Testing the harmonic approximation for a quadratic-plus-quartic potential in two dimensions

(a) A particle in two dimensions has H = −∇² + V with V = 9r⁴ + r² (ħ²/2m = 1). E₀ is its lowest energy with angular momentum ℓ = 1. Let C be the estimate of E₀ from the harmonic approximation at the minimum of V. Prove or refute the claim E₀ ≥ C.
(b) As in (a), with ℓ = 2.
(c) As in (a), with ℓ = 3.

Bounds are rounded outwards (lower ones down, upper ones up). Gaps and percentages come from the rounded numbers as printed.

(a) Writing ψ = re^(iθ)f(r) makes f a radial function in 4 dimensions, with ∇²f = f″ + 3f′/r and weight r³.

V is least at r = 0, where V ≈ r², a 4-dimensional oscillator. So C = 4.

For real W(r), integrating ‖f′ + Wf‖² by parts gives H = A†A + U, with A = d/dr + W and U = V + div W − W², where div W = W′ + 3W/r (it is enough to treat f that vanish near r = 0). As A†A ≥ 0, E₀ ≥ inf U, and a number lies under U if the difference can be written with no negative term. With W = ar, U = 9r⁴ + (1 − a²)r² + 4a, and inf U is largest near a = 3.40. For W = 3r,
  div W = 12 and W² = 9r²
  U = 9r⁴ − 8r² + 12
  U − 92/9 = 9r⁴ − 8r² + 16/9 = 9(r² − 4/9)² ≥ 0
so E₀ ≥ 92/9 > 10.222. That exceeds C, so the claim is true here.

Upper bound. The mean energy of any trial state is at least E₀. The state f = e^(−ar²/2) has ⟨rⁿ⁺²⟩/⟨rⁿ⟩ = (n + 4)/(2a), and kinetic energy 2a. So ⟨H⟩ = 2a + 54/a² + 2/a, which has a minimum near a = 3.87, and a = 4 gives E₀ ≤ 8 + 27/8 + 1/2 = 95/8 = 11.875.

A more flexible state does better. Take f = (1 + r²)φ with φ = e^(−5r²/2), so that f′/φ = −5r³ − 3r. Averaging over the normalized φ², ⟨rⁿ⁺²⟩/⟨rⁿ⟩ = (n + 4)/10, so ⟨r²⟩ = 2/5, ⟨r⁴⟩ = 6/25, ⟨r⁶⟩ = 24/125 and ⟨r⁸⟩ = 24/125. Then
  norm = ⟨r⁴ + 2r² + 1⟩ = 6/25 + 4/5 + 1 = 51/25
  kinetic = ⟨25r⁶ + 30r⁴ + 9r²⟩ = 24/5 + 36/5 + 18/5 = 78/5
  potential = ⟨9r⁸ + 19r⁶ + 11r⁴ + r²⟩ = 216/125 + 456/125 + 66/25 + 2/5 = 1052/125
and E₀ ≤ (78/5 + 1052/125)/(51/25) = 3002/255 < 11.773.

So 10.222 ≤ E₀ ≤ 11.773, a gap of 13% of the height above the bottom of the well. Numerically (uncertified) E₀ ≈ 11.7552. On the same scale the lower bound misses it by 13%, and the upper bounds 11.875 and 11.773 by 1.0% and 0.15%. C = 4 lies below the numerical E₀ by 66% of that scale.

(b) Writing ψ = r²e^(2iθ)f(r) makes f a radial function in 6 dimensions, with ∇²f = f″ + 5f′/r and weight r⁵.

V is least at r = 0, where V ≈ r², a 6-dimensional oscillator. So C = 6.

For real W(r), integrating ‖f′ + Wf‖² by parts gives H = A†A + U, with A = d/dr + W and U = V + div W − W², where div W = W′ + 5W/r (it is enough to treat f that vanish near r = 0). With W = ar, U = 9r⁴ + (1 − a²)r² + 6a, and inf U is largest near a = 3.87. For W = 4r,
  div W = 24 and W² = 16r²
  U = 9r⁴ − 15r² + 24
  U − 71/4 = 9r⁴ − 15r² + 25/4 = 9(r² − 5/6)² ≥ 0
so E₀ ≥ 71/4 = 17.75. That exceeds C, so the claim is true here.

Upper bound. The state f = e^(−ar²/2) has ⟨rⁿ⁺²⟩/⟨rⁿ⟩ = (n + 6)/(2a), and kinetic energy 3a. So ⟨H⟩ = 3a + 108/a² + 3/a, which has a minimum near a = 4.24, and a = 4 gives E₀ ≤ 12 + 27/4 + 3/4 = 39/2 = 19.5.

A more flexible state does better. Take f = (1 + 4r²/3)φ with φ = e^(−8r²/3), so that f′/φ = −64r³/9 − 8r/3. Averaging over the normalized φ², ⟨rⁿ⁺²⟩/⟨rⁿ⟩ = 3(n + 6)/32, so ⟨r²⟩ = 9/16, ⟨r⁴⟩ = 27/64, ⟨r⁶⟩ = 405/1024 and ⟨r⁸⟩ = 3645/8192. Then
  norm = ⟨16r⁴/9 + 8r²/3 + 1⟩ = 3/4 + 3/2 + 1 = 13/4
  kinetic = ⟨4096r⁶/81 + 1024r⁴/27 + 64r²/9⟩ = 20 + 16 + 4 = 40
  potential = ⟨16r⁸ + 232r⁶/9 + 35r⁴/3 + r²⟩ = 3645/512 + 1305/128 + 315/64 + 9/16 = 11673/512
and E₀ ≤ (40 + 11673/512)/(13/4) = 32153/1664 < 19.323.

So 17.750 ≤ E₀ ≤ 19.323, a gap of 8.2% of the height above the bottom of the well. Numerically (uncertified) E₀ ≈ 19.2977. On the same scale the lower bound misses it by 8.0%, and the upper bounds 19.500 and 19.323 by 1.0% and 0.13%. C = 6 lies below the numerical E₀ by 69% of that scale.

(c) Writing ψ = r³e^(3iθ)f(r) makes f a radial function in 8 dimensions, with ∇²f = f″ + 7f′/r and weight r⁷.

V is least at r = 0, where V ≈ r², an 8-dimensional oscillator. So C = 8.

For real W(r), integrating ‖f′ + Wf‖² by parts gives H = A†A + U, with A = d/dr + W and U = V + div W − W², where div W = W′ + 7W/r (it is enough to treat f that vanish near r = 0). With W = ar, U = 9r⁴ + (1 − a²)r² + 8a, and inf U is largest near a = 4.24. For W = 4r,
  div W = 32 and W² = 16r²
  U = 9r⁴ − 15r² + 32
  U − 103/4 = 9r⁴ − 15r² + 25/4 = 9(r² − 5/6)² ≥ 0
so E₀ ≥ 103/4 = 25.75. That exceeds C, so the claim is true here.

Upper bound. The state f = e^(−ar²/2) has ⟨rⁿ⁺²⟩/⟨rⁿ⟩ = (n + 8)/(2a), and kinetic energy 4a. So ⟨H⟩ = 4a + 180/a² + 4/a, which has a minimum near a = 4.56, and a = 9/2 gives E₀ ≤ 18 + 80/9 + 8/9 = 250/9 < 27.778.

A more flexible state does better. Take f = (1 + 2r²)φ with φ = e^(−3r²), so that f′/φ = −12r³ − 2r. Averaging over the normalized φ², ⟨rⁿ⁺²⟩/⟨rⁿ⟩ = (n + 8)/12, so ⟨r²⟩ = 2/3, ⟨r⁴⟩ = 5/9, ⟨r⁶⟩ = 5/9 and ⟨r⁸⟩ = 35/54. Then
  norm = ⟨4r⁴ + 4r² + 1⟩ = 20/9 + 8/3 + 1 = 53/9
  kinetic = ⟨144r⁶ + 48r⁴ + 4r²⟩ = 80 + 80/3 + 8/3 = 328/3
  potential = ⟨36r⁸ + 40r⁶ + 13r⁴ + r²⟩ = 70/3 + 200/9 + 65/9 + 2/3 = 481/9
and E₀ ≤ (328/3 + 481/9)/(53/9) = 1465/53 < 27.642.

So 25.750 ≤ E₀ ≤ 27.642, a gap of 6.9% of the height above the bottom of the well. Numerically (uncertified) E₀ ≈ 27.6124. On the same scale the lower bound misses it by 6.7%, and the upper bounds 27.778 and 27.642 by 0.60% and 0.11%. C = 8 lies below the numerical E₀ by 71% of that scale.